Bounds on ground-state correlations in the ionic t–V model on the chain of corner-sharing tetrahedra at n = 1/2

Spinless fermions move on an infinite one-dimensional lattice with sites A, B and C in each cell. Each cell's bonds, with the far end's cell offset in brackets, are of three types:
  α: A–B, A–C, B–A(1), C–A(1)
  β: B–C
  γ: A–A(1)
Coordination numbers are 6 for A, and 3 for B and C.

  H = Σ_bonds [−t T_ij + V q_i q_j] + Σ_sites ε q_i,

with T_ij = c†_i c_j + h.c. and q_i = n_i − ½. Here t = 1 and V = 0.5; ε = 0.5 on A; ε = −0.5 on B and C. There are n = 1/2 fermions per site, or 3/2 per cell, and e is the ground-state energy per site. What can be proved about ⟨q(B0)⟩ and ⟨T(B0,C0)⟩ and about other local means, in any ground state averaged over the translations and point symmetries of H? Sites are named by position, so B1 is site B of cell 1.

Bounds and proved ranges are rounded outwards (lower ends down, upper ends up). Percentages and ratios come from the printed numbers.

The state's expectation values (moments) have the given density, and obey four more kinds of constraint. Minimizing and maximizing a mean over all symmetric moments that do so is a semidefinite program, whose dual certifies the range.

Positivity: ⟨O†O⟩ ≥ 0 for every O on one bond, and for all linear combinations of the following. Operators are taken from windows: those of radius 0 to 4, counted in bonds, around the site B0 hold 1, 4, 10, 16 and 22 sites. The largest supplies c_i. That of radius 2 supplies n_i; c†_i c_j; c_i c_j; q_i c_j; q_i c_l. Here a pair i, j is a bond; l is two bonds from i. Adjoints are included. Positivity is also imposed for all O on the sites A0 B0 C0 A1 B1 C1. These involve 649 moments and give e ≥ −0.815356.

Energy: a ground state lies below every trial state. Uncorrelated sites, filled at random so as to minimize just the on-site terms, have energy −19/96. A Hartree–Fock state with about equal densities on equivalent sites gives e ≤ −0.813778. A matrix-product state of bond dimension 16 gives e ≤ −0.815202. So the moments' energy is held below −0.815202.

Stationarity: ⟨[H, O]⟩ = 0 for every number-conserving O. A search among O of low degree gave 19 independent equations with no new moments, raising the bound to −0.815335. Examples follow.
O = c†_i c_j − h.c., with i = B1, j = A1, gives after merging equivalent terms
  −2⟨q(A1)⟩ + 2⟨q(B1)⟩ − ⟨T(A1,B1)⟩ + ⟨T(B1,C1)⟩ − ⟨T(A1,A2)⟩ + ⟨T(A0,B1)⟩ + ⟨T(B0,B1)⟩ + ⟨T(C0,B1)⟩ − 0.5⟨q(A0) T(A1,B1)⟩ − 0.5⟨q(B0) T(A1,B1)⟩ − 0.5⟨q(C0) T(A1,B1)⟩ = 0.
From the best trial state's unrounded means these terms are about 0.48094, 0.24048, −0.39724, 0.24047, −0.25119, −0.04367, −0.12395, −0.12403, 0.04573, −0.03376 and −0.03377, with sum 0.00001. Without stationarity, the moments found at the lowest and highest ⟨q(B0)⟩ make it −0.05 and 0.05.
O = q_k c†_i c_j − h.c., with i = B1, j = A1, k = C1, gives after merging equivalent terms
  −2⟨q(A1) q(B1)⟩ + 2⟨q(B1) q(C1)⟩ + ⟨q(A1) T(B1,C1)⟩ − ⟨q(B1) T(A1,C1)⟩ − ⟨q(B1) T(A1,A2)⟩ + ⟨q(B1) T(A0,C1)⟩ + ⟨q(B1) T(B0,C1)⟩ + ⟨q(C1) T(B0,B1)⟩ − ⟨T(A1,B1) T(C1,A2)⟩ − 0.5⟨q(A0) q(B1) T(A1,C1)⟩ − 0.5⟨q(B0) q(B1) T(A1,C1)⟩ − 0.5⟨q(B0) q(C1) T(A1,B1)⟩ = 0.
From the best trial state's unrounded means these terms are about 0.14, −0.03, −0.14, −0.01, 0.04, 0.005, −0.00001, 0.00001, −0.05, 0.002, 0.02 and 0.02, which cancel to two decimals.

Stability: the state is a ground state of H − μN for some chemical potential μ, so ⟨O†[H − μN, O]⟩ ≥ 0. This is imposed for linear combinations of one-site operators from the window of radius 2. Since μ is unknown, they have to conserve N. For Hermitian O it is the sum rule ⟨[O, [H, O]]⟩ ≥ 0:
  O = q(B0) gives 2⟨T(A0,B0)⟩ + ⟨T(B0,C0)⟩ ≥ 0.

The table has the proved ranges as constraints are added, and then as some are weakened again.
constraints | ⟨q(B0)⟩ | ⟨T(B0,C0)⟩ | seconds
single bonds and energy | −0.2102 to 0.2343 | −1.0000 to 1.0000 | <0.1
positivity and energy | 0.1161 to 0.1239 | 0.2324 to 0.2479 | 5
+ stationarity | 0.1196 to 0.1204 | 0.2395 to 0.2416 | 5
+ stability | 0.1196 to 0.1204 | 0.2395 to 0.2416 | 5
no energy ceiling | −0.2121 to 0.1918 | −0.3805 to 0.9581 | 4
no energy ceiling and no stability | −0.2253 to 0.2278 | −0.9475 to 0.9581 | 4
For ⟨T(B0,C0)⟩, stationarity narrows the range by 86%. With no ceiling it is 637 times as wide, and there stability cuts 30% of the range.

With all constraints, the proved ranges are these, beside uncertified values.
mean | bonds apart | proved range | best trial state | mean field
⟨q(B0)⟩ | 0 | 0.1196 to 0.1204 | 0.1202 | 0.1209
⟨q(A0)⟩ | 0 | −0.2408 to −0.2393 | −0.2405 | −0.2419
⟨T(B0,C0)⟩ | 1 | 0.2395 to 0.2416 | 0.2405 | 0.2419
⟨T(A0,A1)⟩ | 1 | 0.2485 to 0.2524 | 0.2512 | 0.2493
⟨T(A0,B0)⟩ | 1 | 0.3966 to 0.3982 | 0.3972 | 0.3980
⟨T(A0,A2)⟩ | 2 | −0.0175 to −0.0106 | −0.0134 | −0.0138
⟨T(B0,C1)⟩ | 2 | −0.451 to 0.203 | −0.124 | −0.125
⟨T(A0,B1)⟩ | 2 | −0.0456 to −0.0422 | −0.0437 | −0.0435
⟨q(A0) q(B0)⟩ | 1 | −0.0714 to −0.0684 | −0.0686 | −0.0689
⟨q(B0) q(C0)⟩ | 1 | −0.018 to −0.004 | −0.016 | 0.000
⟨q(A0) q(A1)⟩ | 1 | 0.0397 to 0.0419 | 0.0410 | 0.0430
⟨q(A0) q(A2)⟩ | 2 | 0.0532 to 0.0629 | 0.0580 | 0.0585
⟨q(B0) q(C1)⟩ | 2 | −0.064 to 0.029 | −0.044 | 0.011
⟨q(A0) q(B1)⟩ | 2 | −0.0310 to −0.0239 | −0.0289 | −0.0297

The ranges prove, for instance, ⟨q(B0)⟩ > ⟨q(A0)⟩, ⟨T(A0,A1)⟩ > ⟨T(B0,C0)⟩, ⟨T(A0,B0)⟩ > ⟨T(B0,C0)⟩ and ⟨T(A0,B0)⟩ > ⟨T(A0,A1)⟩. They exclude the mean-field value of ⟨q(B0)⟩, ⟨q(A0)⟩, ⟨T(B0,C0)⟩, ⟨q(B0) q(C0)⟩ and ⟨q(A0) q(A1)⟩. The energy itself is known to 0.022% of the 0.617285 gained over the uncorrelated sites: −0.815335 ≤ e ≤ −0.815202.